Gap of the spin-5/2 XXZ ferromagnet with kinks

An infinite spin-5/2 chain has H = Σhᵢ, with h = 25/4 − SᶻSᶻ′ − (20/29)(SˣSˣ′ + SʸSʸ′) + (105/58)(Sᶻ − Sᶻ′), where the prime marks the right site. Bound Δ, the infimum of the positive spectrum above the two polarized states and the kinks from down on the left to up on the right.

All bounds are rounded outwards (lower ones down, upper ones up). The percentage width comes from the printed bounds, as does the percentage after “more than”, which is rounded up.

Count Sᶻ + 5/2 particles on each site. A diagonal similarity turns −H into a Markov generator. A particle hops from a site with a to a neighbour with b at rate u(a)v(b) times 25/29 to the right and 4/29 to the left, where u(1…5) = 1, 2, 3, 4, 5 and v(0…4) = 5, 4, 3, 2, 1. By occupations, minus the generator has these nonzero blocks on one bond:
01 10 (and 1 more with this spectrum): [[20,−20], [−125,125]]/29, eigenvalues 0, 5
02 11 20 (and 1 more with this spectrum): [[40,−40,0], [−100,116,−16], [0,−250,250]]/29, characteristic polynomial x(841x² − 11774x + 35640), eigenvalues 0, 4.43, 9.57
03 12 21 30 (and 1 more with this spectrum): [[60,−60,0,0], [−75,107,−32,0], [0,−200,212,−12], [0,0,−375,375]]/29, eigenvalues 0, 3.90, 8.24, 13.9
04 13 22 31 40 (and 1 more with this spectrum): [[80,−80,0,0,0], [−50,98,−48,0,0], [0,−150,174,−24,0], [0,0,−300,308,−8], [0,0,0,−500,500]]/29, eigenvalues 0, 3.46, 6.92, 11.7, 18.0
05 14 23 32 41 50: [[100,−100,0,0,0,0], [−25,89,−64,0,0,0], [0,−100,136,−36,0,0], [0,0,−225,241,−16,0], [0,0,0,−400,404,−4], [0,0,0,0,−625,625]]/29, eigenvalues 0, 3.18, 5.62, 9.39, 14.9, …
The largest eigenvalue of any block is at most 22. The slowest blocks on two bonds are
001 010 100 (and 1 more with this spectrum): [[20,−20,0], [−125,145,−20], [0,−125,125]]/29, eigenvalues 0, 95/29, 195/29
002 011 020 101 110 200 (and 1 more with this spectrum): [[40,−40,0,0,0,0], [−100,136,−16,−20,0,0], [0,−250,290,0,−40,0], [0,−125,0,145,−20,0], [0,0,−100,−125,241,−16], [0,0,0,0,−250,250]]/29, eigenvalues 0, 3.06, 6.04, 6.63, 9.65, …
3 particles (and 1 more with this spectrum): eigenvalues 0, 2.83, 5.44, 6.34, 8.60, …
4 particles (and 1 more with this spectrum): eigenvalues 0, 2.63, 4.85, 6.03, 7.56, …
5 particles (and 1 more with this spectrum): eigenvalues 0, 2.51, 4.29, 5.68, 6.46, …
6 particles (and 1 more with this spectrum): eigenvalues 0, 2.56, 4.66, 5.58, 7.26, …
7 particles (and 1 more with this spectrum): eigenvalues 0, 2.62, 4.90, 5.44, 7.76, …

Upper bounds. A lone particle or hole has the band w(1 − (20/29)cos k), with w = 5, so Δ ≤ 45/29. A kink's sector has exactly one zero mode, so by min–max the second level of any truncation is at least Δ. The configurations …00255…, …001155…, …003455…, …0010155…, …002055…, …0012455…, …004355…, …0035455… give [[100,−40,−60,0,0,0,0,0], [−100,216,0,−20,−16,−80,0,0], [−75,0,187,0,0,−60,−32,−20], [0,−125,0,245,0,0,0,0], [0,−250,0,0,390,0,0,0], [0,−50,−75,0,0,245,0,0], [0,0,−200,0,0,0,332,0], [0,0,−125,0,0,0,0,245]]/29, whose lowest level is about 0.782 and whose second is at most 5.06. A droplet, a few particles in the empty chain or holes in the full one, has no zero mode, so its first level counts. It is taken up to translation, at k = 0. Keeping more and more configurations, and leaving out sectors that repeat a last bound:
sector of | configurations kept | Δ ≤ | seconds, including any abandoned larger truncations
…0055… | 5, 23, 240 | 4.27, 3.05, 1.80 | 0.7
…00155… | 7, 30, 294 | 4.64, 3.03, 1.76 | 0.7
…00255… | 8, 34, 325 | 5.06, 3.09, 1.76 | 0.8
…00200… | 3, 5, 9, 15, 31 | 3.92, 3.34, 3.14, 3.10, 3.08 | 0.04
…00300… | 6, 15, 45, 120, 496 | 6.27, 5.05, 4.65, 4.58, 4.57 | 0.8
…00400… | 7, 22, 95, 372 | 10.6, 7.40, 6.25, 6.02 | 1
…00500… | 8, 30, 175 | 14.1, 9.55, 7.71 | 0.9
…005100… | 12, 51, 331 | 16.2, 11.3, 9.10 | 1

Lower bounds. Let εₘ be the least nonzero level of m consecutive terms with open ends. Terms more than 1 apart commute, so their products are ≥ 0, and ‖h‖ ≤ 22. Squaring the block and adding its translates, as Knabe did, then gives Δ ≥ (mεₘ − 22)/(m − 1), which no length below makes positive. More flexibly, a semidefinite program makes Σᵢⱼhᵢhⱼ/(m − |i − j|) − γΣhᵢ/m + Y⊗1 − 1⊗Y ≥ 0 on the block, where Y acts on the excited states of m − 1 terms, within each class of strings that they connect. Over all translates Y cancels and only distant products are missing, so H² ≥ γH and Δ ≥ γ.
m | largest matrix | εₘ ≥ | particles in it | unknowns in Y | γ | seconds
2 | 27 | 2.508 | 5 | 55 | 1.478 | 0.1
3 | 146 | 2.045 | 10 | 2058 | 1.480 | 6

What mattered at m = 2. Each version of that inequality is limited by a worst block state (uncertified), whose products at distance 0, 1, … add up to about the best γ, in units of its energy.
version | % of its energy in the leading parts of h, by particles n on the bond | products by distance | γ
Y = 0 | n = 5: 46.1, n = 2: 10.4, n = 8: 10.4, n = 4: 6.9, the rest: 26.2 | 3.849, −2.550 | 1.29
full | n = 1: 25, n = 9: 25, n = 5: 17, n = 2: 9, the rest: 24 | 4.448, −2.969 | 1.478

So 1.480 ≤ Δ ≤ 45/29, a width of 4.6% of the upper bound. No kink or droplet has a positive level more than 4.7% below the lower of the lone particle's and hole's bands.